Bounds on two electrons on six charges 5/4 (centred trigonal bipyramid, R = 1.5 bohr) carried over from other molecules

Two electrons move in the continuum around fixed point charges: X(2) and X(3) are the poles of a trigonal bipyramid and X(4), X(5) and X(6) its equator, all at a distance R from X(1) at its centre, where R = 1.5. In atomic units Ĥ = h₁ + h₂ + 1/r₁₂, with h = −∇²/2 − (5/4)/r_X(1) − (5/4)/r_X(2) − (5/4)/r_X(3) − (5/4)/r_X(4) − (5/4)/r_X(5) − (5/4)/r_X(6). Energies omit the Coulomb energy among the centres, 5·(25/16)/1.5 + 6·(25/16)/2.1213 + 3·(25/16)/2.5981 + (25/16)/3 ≈ 11.953. The point group is D3h, with X(1) at (0, 0, 0), X(2) at (0, 0, 1.50) and X(4) at (1.50, 0, 0) and the others placed by symmetry. How well do certified results for other charges and sizes bound the energy E of its lowest singlet and triplet, with no new integral?

Bounds are rounded outwards (lower ones down, upper ones up), with L/κ and its weighted sum rounded down and the cost of missing charge up. Percentages come from the printed numbers.

Let another molecule have the certified lower bound L, and fit on some of these centres when enlarged κ times. Scaling gives κT − ΣZ/r + 1/r₁₂ ≥ L/κ with its charges Z, where T is the kinetic energy. Averaging over equivalent placings shares those charges out. From a library of solved molecules of comparable charge and size, a linear program picks some, with weights w that use no more repulsion than Ĥ has (Σw ≤ 1), and leave a share t = 1 − Σwκ ≥ 0 of T. If charges totalling z are missing once w is rounded down, they and tT are bounded like a hydrogenic atom, which costs z²/t for singlets and 5z²/(8t) for triplets. Then E is at least Σ wL/κ less that cost. Each row names a molecule, its charges and the centres that it is put on, and κ is the first two centres' distance here over that in the molecule (rounded up if irrational).

singlets of diatomics | L | κ | Z at X(1) | Z at X(2) | Z at X(4) | L/κ | w
Li₂⁴⁺ (3, 3) on X(1), X(2) | −11.539 | 1.5/2 = 0.75 | 3 | 1.5 | 0 | −15.386 | 0.203
Li₂⁴⁺ (3, 3) on X(1), X(4) | −11.539 | 1.5/2 = 0.75 | 3 | 0 | 1 | −15.386 | 0.213
Be₂⁶⁺ (4, 4) on X(2), X(3) | −18.805 | 3/2.5 = 1.2 | 0 | 4 | 0 | −15.671 | 0.236
B₂⁸⁺ (5, 5) on X(4), X(5) | −29.508 | 2.598076/2 ≈ 1.29904 | 0 | 0 | 10/3 | −22.716 | 0.311
weighted sum |  | 0.99920144 | 1.248 | 1.2485 | 3749/3000 | −17.1637 | 0.963

With z = 0.002 + 2·0.0015 + 3·1/3000 and t = 0.00079856, E ≥ −17.1637 − 0.0451 = −17.2088.

singlets of up to four centres | L | κ | Z at X(1) | Z at X(2) | Z at X(4) | L/κ | w
Be₃¹⁰⁺ (4, 4, 4) on X(2), X(4), X(3) | −27.909 | 2.12132/1.25 ≈ 1.69706 | 0 | 4 | 4/3 | −16.446 | 0.054
He₃H⁵⁺ (1, 2, 2, 2) on X(1), X(4), X(5), X(6) | −6.476 | 1.5/2.5 = 0.6 | 1 | 0 | 2 | −10.794 | 0.125
He₄⁶⁺ (2, 2, 2, 2) on X(1), X(4), X(5), X(6) | −9.140 | 1.5/2 = 0.75 | 2 | 0 | 2 | −12.187 | 0.304
He₂H₂⁴⁺ (1, 2, 2, 1) on X(1), X(2), X(3), X(4) | −7.537 | 1.5/1.5 = 1 | 1 | 2 | 1/3 | −7.537 | 0.075
He₃H⁵⁺ (1, 2, 2, 2) on X(1), X(2), X(3), X(4) | −10.192 | 1.5/1.25 = 1.2 | 1 | 2 | 2/3 | −8.494 | 0.441
weighted sum |  | 0.99884124 | 1.249 | 1.248 | 1.249 | −10.2534 | 0.999

With z = 0.001 + 2·0.002 + 3·0.001 and t = 0.00115876, E ≥ −10.2534 − 0.0553 = −10.3087.

singlets of up to six centres | L | κ | Z at X(1) | Z at X(2) | Z at X(4) | L/κ | w
H₆⁴⁺ (1, 1, 1, 1, 1, 1) on X(1), X(2), X(3), X(4), X(5), X(6) | −5.292 | 1.5/2 = 0.75 | 1 | 1 | 1 | −7.056 | 0.75
He₅H⁹⁺ (1, 2, 2, 2, 2, 2) on X(1), X(2), X(3), X(4), X(5), X(6) | −15.618 | 1.5/1.25 = 1.2 | 1 | 2 | 2 | −13.015 | 0.171
He₆¹⁰⁺ (2, 2, 2, 2, 2, 2) on X(1), X(2), X(3), X(4), X(5), X(6) | −18.774 | 1.5/1.25 = 1.2 | 2 | 2 | 2 | −15.645 | 0.078
weighted sum |  | 0.8613 | 1.077 | 1.248 | 1.248 | −8.7379 | 0.999

With z = 0.173 + 2·0.002 + 3·0.002 and t = 0.1387, E ≥ −8.7379 − 0.2415 = −8.9794. From above, the library's best singlet trial function for this shape, that of H₆⁴⁺ (1, 1, 1, 1, 1, 1) on X(1), X(2), X(3), X(4), X(5), X(6), with κ = 0.75, has T ≤ 1.140, 1/r₁₂ ≤ 0.565 and Σ1/r ≥ 1.934 at X(1), 1.024 at X(2)/X(3) and 1.003 at X(4)/X(5)/X(6), so E ≤ 1.140/0.75² + (0.565 − 1.25·1.934 − 2.5·1.024 − 3.75·1.003)/0.75 ≤ −8.871.

triplets of diatomics | L | κ | Z at X(1) | Z at X(2) | Z at X(4) | L/κ | w
Li₂⁴⁺ (3, 3) on X(1), X(2) | −11.508 | 1.5/2 = 0.75 | 3 | 1.5 | 0 | −15.344 | 0.203
Li₂⁴⁺ (3, 3) on X(1), X(4) | −11.508 | 1.5/2 = 0.75 | 3 | 0 | 1 | −15.344 | 0.213
Be₂⁶⁺ (4, 4) on X(2), X(3) | −18.805 | 3/2.5 = 1.2 | 0 | 4 | 0 | −15.671 | 0.236
B₂⁸⁺ (5, 5) on X(4), X(5) | −29.508 | 2.598076/2 ≈ 1.29904 | 0 | 0 | 10/3 | −22.716 | 0.311
weighted sum |  | 0.99920144 | 1.248 | 1.2485 | 3749/3000 | −17.1462 | 0.963

With z = 0.002 + 2·0.0015 + 3·1/3000 and t = 0.00079856, E ≥ −17.1462 − 0.0282 = −17.1744.

triplets of up to four centres | L | κ | Z at X(1) | Z at X(2) | Z at X(4) | L/κ | w
Li₃⁷⁺ (3, 3, 3) on X(2), X(4), X(3) | −16.009 | 2.12132/1.5 ≈ 1.41422 | 0 | 3 | 1 | −11.321 | 0.248
He₄⁶⁺ (2, 2, 2, 2) on X(1), X(4), X(5), X(6) | −8.758 | 1.5/2 = 0.75 | 2 | 0 | 2 | −11.678 | 0.283
Li₃He⁹⁺ (2, 3, 3, 3) on X(1), X(4), X(5), X(6) | −20.431 | 1.5/1 = 1.5 | 2 | 0 | 3 | −13.621 | 0.088
He₄⁶⁺ (2, 2, 2, 2) on X(1), X(2), X(3), X(4) | −11.869 | 1.5/1.25 = 1.2 | 2 | 2 | 2/3 | −9.891 | 0.252
weighted sum |  | 0.99737656 | 1.246 | 1.248 | 1.246 | −9.8037 | 0.871

With z = 0.004 + 2·0.002 + 3·0.004 and t = 0.00262344, E ≥ −9.8037 − 0.0953 = −9.8990.

triplets of up to six centres | L | κ | Z at X(1) | Z at X(2) | Z at X(4) | L/κ | w
H₆⁴⁺ (1, 1, 1, 1, 1, 1) on X(1), X(2), X(3), X(4), X(5), X(6) | −6.651 | 1.5/1.25 = 1.2 | 1 | 1 | 1 | −5.543 | 11/36
H₆⁴⁺ (1, 1, 1, 1, 1, 1) on X(1), X(2), X(3), X(4), X(5), X(6) | −4.844 | 1.5/2 = 0.75 | 1 | 1 | 1 | −6.459 | 4/9
He₆¹⁰⁺ (2, 2, 2, 2, 2, 2) on X(1), X(2), X(3), X(4), X(5), X(6) | −17.216 | 1.5/1.25 = 1.2 | 2 | 2 | 2 | −14.347 | 0.25
weighted sum |  | 1 | 1.25 | 1.25 | 1.25 | −8.1512 | 1

No charge is missing, so E ≥ −8.1512. From above, the library's best triplet trial function for this shape, that of H₆⁴⁺ (1, 1, 1, 1, 1, 1) on X(1), X(2), X(3), X(4), X(5), X(6), with κ = 0.75, has T ≤ 1.433, 1/r₁₂ ≤ 0.398 and Σ1/r ≥ 1.581 at X(1), 1.236 at X(2)/X(3) and 0.873 at X(4)/X(5)/X(6), so E ≤ 1.433/0.75² + (0.398 − 1.25·1.581 − 2.5·1.236 − 3.75·0.873)/0.75 ≤ −8.041.

Solving this system directly shows the losses. In brackets is each bound's distance from the direct upper bound, relative to the ionization energy (the ion's ground energy, from a separate trial function, less this level's upper bound: −4.868 + 8.883 = 4.015 for ¹A₁′, −4.868 + 8.048 = 3.180 for ³A₂″):

spin | direct enclosure | direct, without electron repulsion | carried lower bounds | carried upper bound
singlet | [−8.884399, −8.883687] | −9.740 (21%) | −17.2088 (207%), −10.3087 (35%), −8.9794 (2.4%) | −8.871 (0.32%)
triplet | [−8.048790, −8.048238] | −8.600 (17%) | −17.1744 (287%), −9.8990 (58%), −8.1512 (3.2%) | −8.041 (0.23%)

The carried bounds alone put the triplet at least 0.7198 above the singlet.